Bazley's matrices for the lowest ¹Fᵉ state of Si¹²⁺

In the continuum, with a fixed nucleus, in units of 1/14 bohr and 196 hartree,
H = p₁²/2 + p₂²/2 − 1/r₁ − 1/r₂ + 1/(14r₁₂).
Bound E, the bottom of the spectrum with L = 3, S = 0 and even parity.

Final and intermediate bounds are rounded outwards (lower ones down, upper ones up), with their coefficients rounded in the safe direction. Gaps come from the printed bounds.

1. No repulsion. The lowest ¹Fᵉ levels Eₖ are −5/32 (2p4f), −29/200 (2p5f), −5/36 (2p6f) and −53/392 (2p7f), with the continuum at −1/8, so E ≥ −0.15625. The radial functions, before normalizing, are
2p: r·e^(−r/2); 4f: r³e^(−r/4); 5f: (20r³ − r⁴)e^(−r/5); 6f: (648r³ − 54r⁴ + r⁵)e^(−r/6).

2. The matrix B of r₁₂. With x < y the two radii, r₁₂'s Legendre series contains (x²/(3y) + y)P₀, (x⁴/(7y³) − x²/(3y))P₂ and (x⁶/(11y⁵) − x⁴/(7y³))P₄. Call their direct and exchange radial integrals Dₖ and Xₖ. For example, the 2p cloud, spherically averaged, lies at a mean distance r + 10/r − (10/r + 5 + r + r²/12)e^(−r) from a point at radius r.
B₁₁ = D₀ − D₂/5 − 3X₂/35 + X₄/21 ≈ 18.7383, with D₀ ≈ 18.6242, D₂ ≈ −0.5413, X₂ ≈ −0.0763, X₄ ≈ −0.0149
B₁₂ = D₀ − D₂/5 − 3X₂/35 + X₄/21 ≈ −5.14264, with D₀ ≈ −5.16737, D₂ ≈ −0.10241, X₂ ≈ −0.05568, X₄ ≈ −0.01097
B₂₂ = D₀ − D₂/5 − 3X₂/35 + X₄/21 ≈ 31.9742, with D₀ ≈ 31.8994, D₂ ≈ −0.3584, X₂ ≈ −0.0410, X₄ ≈ −0.0082
B₁₃ = D₀ − D₂/5 − 3X₂/35 + X₄/21 ≈ −1.85886, with D₀ ≈ −1.872536, D₂ ≈ −0.052360, X₂ ≈ −0.041924, X₄ ≈ −0.008271
B₂₃ = D₀ − D₂/5 − 3X₂/35 + X₄/21 ≈ −8.87576, with D₀ ≈ −8.896255, D₂ ≈ −0.090695, X₂ ≈ −0.031002, X₄ ≈ −0.006229
B₃₃ = D₀ − D₂/5 − 3X₂/35 + X₄/21 ≈ 48.3300, with D₀ ≈ 48.2774, D₂ ≈ −0.2541, X₂ ≈ −0.0235, X₄ ≈ −0.0048

3. Projecting the repulsion. On any span of these states, 1/(14r₁₂) ≥ B⁻¹/14 by Cauchy–Schwarz, while states outside it keep at least the next bare level. With 2p4f alone, B₁₁ ≤ 18.739 gives E ≥ min(−5/32 + 1/(14·18.739), −29/200) ≥ −0.152439.
For more states, let M = 14B + diag(1/(Eₖ − e)). By Sylvester's law of inertia, the projected operator has as many levels below e as there are Eₖ < e, less the number of M's negative pivots. Each M below comes from the rounded B, and its pivots have the same signs with the exact B.
With 2p5f added, at e = −0.152306, above one bare level, M ≈ [8.7865, −71.99696; −71.99696, 584.5126] has pivots 8.79, −5.43. So E ≥ −0.152306.
With 2p6f added, at e = −0.152269, above one bare level, M ≈ [11.1430, −71.99696, −26.02404; −71.99696, 585.2093, −124.26064; −26.02404, −124.26064, 751.3578] has pivots 11.1, 120, −21.8. So E ≥ −0.152269.
Likewise, at e = −0.142509, above two bare levels, M ≈ [189.5613, −71.99696, −26.02404; −71.99696, 46.1936, −124.26064; −26.02404, −124.26064, 952.8546] has pivots 190, 18.8, −5.42, so the second ¹Fᵉ level is at least −0.142509.

4. A trial state. Couple the orbitals r·e^(−13r) (p) and r³e^(−6r) (f), which have ⟨p²⟩ = 169 and 36, and ⟨1/r⟩ = 13/2 and 3/2.
The first has the potential 1/r − (1/r + 39/2 + 169r + 2197r²/3)e^(−26r), which over the second's radial density (4478976r⁸/35)e^(−12r) gives F⁰ ≈ 3/2 − 0.0001483 − 0.0006090 − 0.0012500 − 0.0014255 ≈ 1.496567. Slater's other integrals are F² ≈ 0.207415, G² ≈ 0.053209 and G⁴ ≈ 0.034701, and 1/r₁₂ gives F⁰ − F²/5 − 3G²/35 + G⁴/21 ≈ 1.452176.
Multiplying the exponents by t gives ⟨H⟩ ≤ 102.5t² − 7.896273t, whose minimum at t ≈ 0.03852 proves E ≤ −0.152075.

Result: −0.152269 ≤ E ≤ −0.152075. Relative to the trial energy's rise above step 1, 0.004175, the gaps are 8.7% (one state), 5.5% (two states) and 4.6% (three states). Removing the outer particle within this sector takes between 5.306 and 5.345 hartrees.

Second case. Bazley's matrices for the lowest ¹Fᵉ state of Ar¹⁶⁺. With a fixed nucleus, in units of 1/18 bohr and 324 hartree,
H = p₁²/2 + p₂²/2 − 1/r₁ − 1/r₂ + 1/(18r₁₂).

1. No repulsion. As in the last case.

2. The matrix B of r₁₂. As in the last case.

3. Projecting the repulsion. On any span of these states, 1/(18r₁₂) ≥ B⁻¹/18 by Cauchy–Schwarz, while states outside it keep at least the next bare level. With 2p4f alone, B₁₁ ≤ 18.739 gives E ≥ min(−5/32 + 1/(18·18.739), −29/200) ≥ −0.153286.
For more states, let M = 18B + diag(1/(Eₖ − e)).
With 2p5f added, at e = −0.153174, above one bare level, M ≈ [12.1919, −92.56752; −92.56752, 697.8747] has pivots 12.2, −4.95. So E ≥ −0.153174.
With 2p6f added, at e = −0.153142, above one bare level, M ≈ [15.5391, −92.56752, −33.45948; −92.56752, 698.3555, −159.76368; −33.45948, −159.76368, 940.1001] has pivots 15.5, 147, −9.55. So E ≥ −0.153142.
Likewise, at e = −0.143063, above two bare levels, M ≈ [261.4571, −92.56752, −33.45948; −92.56752, 59.2733, −159.76368; −33.45948, −159.76368, 1109.5120] has pivots 261, 26.5, −6.08, so the second ¹Fᵉ level is at least −0.143063.

4. A trial state. Couple the orbitals r·e^(−13r) (p) and r³e^(−6r) (f), which have ⟨p²⟩ = 169 and 36, and ⟨1/r⟩ = 13/2 and 3/2.
The first has the potential 1/r − (1/r + 39/2 + 169r + 2197r²/3)e^(−26r), which over the second's radial density (4478976r⁸/35)e^(−12r) gives F⁰ ≈ 3/2 − 0.000148 − 0.000609 − 0.001250 − 0.001425 ≈ 1.49657. Slater's other integrals are F² ≈ 0.20741, G² ≈ 0.05321 and G⁴ ≈ 0.03470, and 1/r₁₂ gives F⁰ − F²/5 − 3G²/35 + G⁴/21 ≈ 1.45218.
Multiplying the exponents by t gives ⟨H⟩ ≤ 102.5t² − 7.919323t, whose minimum at t ≈ 0.03863 proves E ≤ −0.152965.

Result: −0.153142 ≤ E ≤ −0.152965. Relative to the trial energy's rise above step 1, 0.003285, the gaps are 9.8% (one state), 6.4% (two states) and 5.4% (three states). Removing the outer particle within this sector takes between 9.060 and 9.119 hartrees.

Third case. Bazley's matrices for the lowest ¹Fᵉ state of Fe²⁴⁺. With a fixed nucleus, in units of 1/26 bohr and 676 hartree,
H = p₁²/2 + p₂²/2 − 1/r₁ − 1/r₂ + 1/(26r₁₂).

1. No repulsion. As in the last case.

2. The matrix B of r₁₂. As in the last case.

3. Projecting the repulsion. On any span of these states, 1/(26r₁₂) ≥ B⁻¹/26 by Cauchy–Schwarz, while states outside it keep at least the next bare level. With 2p4f alone, B₁₁ ≤ 18.739 gives E ≥ min(−5/32 + 1/(26·18.739), −29/200) ≥ −0.154198.
For more states, let M = 26B + diag(1/(Eₖ − e)).
With 2p5f added, at e = −0.154115, above one bare level, M ≈ [18.8117, −133.70864; −133.70864, 941.0385] has pivots 18.8, −9.33. So E ≥ −0.154115.
With 2p6f added, at e = −0.154091, above one bare level, M ≈ [24.0184, −133.70864, −48.33036; −133.70864, 941.3281, −230.76976; −48.33036, −230.76976, 1322.3603] has pivots 24.0, 197, −43.1. So E ≥ −0.154091.
Likewise, at e = −0.143660, above two bare levels, M ≈ [407.7677, −133.70864, −48.33036; −133.70864, 85.0605, −230.76976; −48.33036, −230.76976, 1466.1748] has pivots 408, 41.2, −15.2, so the second ¹Fᵉ level is at least −0.143660.

4. A trial state. Couple the orbitals r·e^(−2r) (p) and r³e^(−r) (f), which have ⟨p²⟩ = 4 and 1, and ⟨1/r⟩ = 1 and 1/4.
The first has the potential 1/r − (1/r + 3 + 4r + 8r²/3)e^(−4r), which over the second's radial density (4r⁸/315)e^(−2r) gives F⁰ ≈ 1/4 − 0.000038 − 0.000152 − 0.000305 − 0.000339 = 0.249166. Slater's other integrals are F² ≈ 0.039531, G² ≈ 0.012003 and G⁴ = 4160/531441, and 1/r₁₂ gives F⁰ − F²/5 − 3G²/35 + G⁴/21 ≈ 0.240604.
Multiplying the exponents by t gives ⟨H⟩ ≤ 2.5t² − 1.240746t, whose minimum at t ≈ 0.2481 proves E ≤ −0.153945.

Result: −0.154091 ≤ E ≤ −0.153945. Relative to the trial energy's rise above step 1, 0.002305, the gaps are 11.0% (one state), 7.4% (two states) and 6.3% (three states). Removing the outer particle within this sector takes between 19.566 and 19.666 hartrees.